The total spin of the ground state of a Heisenberg magnet on an open chain of six sites

Site i has spin sᵢ and spin vector Sᵢ (ħ = 1). How large can the total spin of a ground state be, and how much does a larger spin cost?
  (a) H = S₁·S₂ + S₂·S₃ + S₃·S₄ + S₄·S₅ + S₅·S₆, with all spins 1/2
  (b) H = 5S₁·S₂ + 3S₂·S₃ + 3S₃·S₄ + 3S₄·S₅ + 5S₅·S₆, with all spins 1/2
  (c) H = 4S₁·S₂ + S₂·S₃ + 4S₃·S₄ + S₄·S₅ + 4S₅·S₆, with all spins 1/2

Bounds are rounded outwards (lower ones down, upper ones up). Percentages come from the rounded numbers as printed.

(a) First take 4a + 2b − c, where a = (1,2)(3,4)(5,6), b = (1,6)(2,3)(4,5), c = (1,3)(2,5)(4,6) are products of singlets (↑↓ − ↓↑)/√2. Between two of them, Sᵢ·Sⱼ is −3/4 or 3/4 times the overlap if their bonds link i to j in an odd or even number of steps, and otherwise 0. So
  ⟨a|H|a⟩ = (3/4)(−1 − 1 − 1) = −9/4
  ⟨a|b⟩ = 1/4, ⟨a|H|b⟩ = (3/16)(−1 − 1 − 1 − 1 − 1) = −15/16
  ⟨a|c⟩ = 1/4, ⟨a|H|c⟩ = (3/16)(−1 + 1 − 1 + 1 − 1) = −3/16
  ⟨b|H|b⟩ = (3/4)(−1 − 1) = −3/2
  ⟨b|c⟩ = 1/4, ⟨b|H|c⟩ = (3/16)(1 − 1 − 1 − 1 + 1) = −3/16
  ⟨c|H|c⟩ = (3/4)(0) = 0
and ⟨H⟩ = [16·(−9/4) + 16·(−15/16) − 8·(−3/16) + 4·(−3/2) − 4·(−3/16)]/[16 + 16·(1/4) − 8·(1/4) + 4 − 4·(1/4) + 1] = −219/88 ≤ −2.4886.

If the spins of two groups of sites add up to p ≥ q, the scalar product of their spin vectors is at least −q(p + 1). Two groups of sites whose spins add up to p and q have, at total spin S, a scalar product of at least [S(S+1) − p(p+1) − q(q+1)]/2. When a block's field μ equals one of its allowed values of S, S(S+1)/2 − μS is least there. A multiplet of spin 1 or more has a member with Σᵢ Sᵢᶻ ≥ 1. On it, write H as the sum of the left sides in
  (1/3)[S₁·S₂ − (S₁ + S₂)ᶻ] ≥ (1/3)[(2 − 2·(3/4))/2 − 1] = −1/4
  (1/3)[S₃·S₄ − (S₃ + S₄)ᶻ] ≥ −1/4
  (1/3)[S₅·S₆ − (S₅ + S₆)ᶻ] ≥ −1/4
  (2/3)S₂·(S₁ + S₃) ≥ −(2/3)·(1/2)·2 = −2/3
  (1/3)S₃·(S₂ + S₄) ≥ −(1/3)·(1/2)·2 = −1/3
  (1/3)S₄·(S₃ + S₅) ≥ −1/3
  (2/3)S₅·(S₄ + S₆) ≥ −2/3
  (1/3)Σᵢ Sᵢᶻ ≥ 1/3
The shared terms add up: 1/3 + 2/3 = 1 for S₁·S₂, S₅·S₆, S₄·S₅; −1/3 + 1/3 = 0 for S₁ᶻ, S₂ᶻ, S₃ᶻ, S₄ᶻ, S₅ᶻ, S₆ᶻ; 1/3 + 1/3 + 1/3 = 1 for S₃·S₄; 2/3 + 1/3 = 1 for S₂·S₃. So its energy is at least −29/12 ≥ −2.4167.

Every ground state therefore has spin 0, and reaching spin 1 costs at least −29/12 + 219/88 = 19/264 ≥ 0.0719. Numerically (uncertified) the two energies are −2.494 and −2.002, so that is 15% of the true cost.

(b) First take 4a − b − c, where a = (1,2)(3,4)(5,6), b = (1,2)(3,6)(4,5), c = (1,4)(2,3)(5,6). So
  ⟨a|H|a⟩ = (3/4)(−5 − 3 − 5) = −39/4
  ⟨a|b⟩ = −1/2, ⟨a|H|b⟩ = (−3/8)(−5 − 3 − 3 − 5) = 6
  ⟨a|c⟩ = −1/2, ⟨a|H|c⟩ = (−3/8)(−5 − 3 − 3 − 5) = 6
  ⟨b|H|b⟩ = (3/4)(−5 − 3) = −6
  ⟨b|c⟩ = 1/4, ⟨b|H|c⟩ = (3/16)(−5 − 3 − 3 − 3 − 5) = −57/16
  ⟨c|H|c⟩ = (3/4)(−3 − 5) = −6
and ⟨H⟩ = [16·(−39/4) − 8·6 − 8·6 − 6 + 2·(−57/16) − 6]/[16 − 8·(−1/2) − 8·(−1/2) + 1 + 2·(1/4) + 1] = −2169/212 ≤ −10.2311.

A multiplet of spin 1 or more has a member with Σᵢ Sᵢᶻ ≥ 1. On it, write H as the sum of the left sides in
  (7/3)[S₁·S₂ − (S₁ + S₂)ᶻ] ≥ (7/3)[(2 − 2·(3/4))/2 − 1] = −7/4
  (7/3)[S₃·S₄ − (S₃ + S₄)ᶻ] ≥ −7/4
  (7/3)[S₅·S₆ − (S₅ + S₆)ᶻ] ≥ −7/4
  (8/3)S₂·(S₁ + S₃) ≥ −(8/3)·(1/2)·2 = −8/3
  (1/3)S₃·(S₂ + S₄) ≥ −1/3
  (1/3)S₄·(S₃ + S₅) ≥ −1/3
  (8/3)S₅·(S₄ + S₆) ≥ −8/3
  (7/3)Σᵢ Sᵢᶻ ≥ 7/3
Here 7/3 + 8/3 = 5 for S₁·S₂, S₅·S₆; −7/3 + 7/3 = 0 for S₁ᶻ, S₂ᶻ, S₃ᶻ, S₄ᶻ, S₅ᶻ, S₆ᶻ; 7/3 + 1/3 + 1/3 = 3 for S₃·S₄; 8/3 + 1/3 = 3 for S₂·S₃; 1/3 + 8/3 = 3 for S₄·S₅. So its energy is at least −107/12 ≥ −8.9167.

Every ground state therefore has spin 0, and reaching spin 1 costs at least −107/12 + 2169/212 = 209/159 ≥ 1.3144. Numerically the two energies are −10.258 and −7.943, so that is 57% of the true cost.

(c) First take the state with
  the singlets S₁·S₂ = S₃·S₄ = S₅·S₆ = −3/4
A bond between separate factors of the state gives ⟨Sᵢᶻ⟩⟨Sⱼᶻ⟩. This gives ⟨H⟩ = 4·(−3/4) + 4·(−3/4) + 4·(−3/4) = −9.

A multiplet of spin 1 or more has a member with Σᵢ Sᵢᶻ ≥ 1. On it, write H as the sum of the left sides in
  (10/3)[S₁·S₂ − (S₁ + S₂)ᶻ] ≥ (10/3)[(2 − 2·(3/4))/2 − 1] = −5/2
  (10/3)[S₃·S₄ − (S₃ + S₄)ᶻ] ≥ −5/2
  (10/3)[S₅·S₆ − (S₅ + S₆)ᶻ] ≥ −5/2
  (2/3)S₂·(S₁ + S₃) ≥ −(2/3)·(1/2)·2 = −2/3
  (1/3)S₃·(S₂ + S₄) ≥ −1/3
  (1/3)S₄·(S₃ + S₅) ≥ −1/3
  (2/3)S₅·(S₄ + S₆) ≥ −2/3
  (10/3)Σᵢ Sᵢᶻ ≥ 10/3
Here 10/3 + 2/3 = 4 for S₁·S₂, S₅·S₆; −10/3 + 10/3 = 0 for S₁ᶻ, S₂ᶻ, S₃ᶻ, S₄ᶻ, S₅ᶻ, S₆ᶻ; 10/3 + 1/3 + 1/3 = 4 for S₃·S₄; 2/3 + 1/3 = 1 for S₂·S₃; 1/3 + 2/3 = 1 for S₄·S₅. So its energy is at least −37/6 ≥ −6.1667.

Every ground state therefore has spin 0, and reaching spin 1 costs at least −37/6 + 9 = 17/6 ≥ 2.8333. Numerically the two energies are −9.050 and −5.460, so that is 79% of the true cost.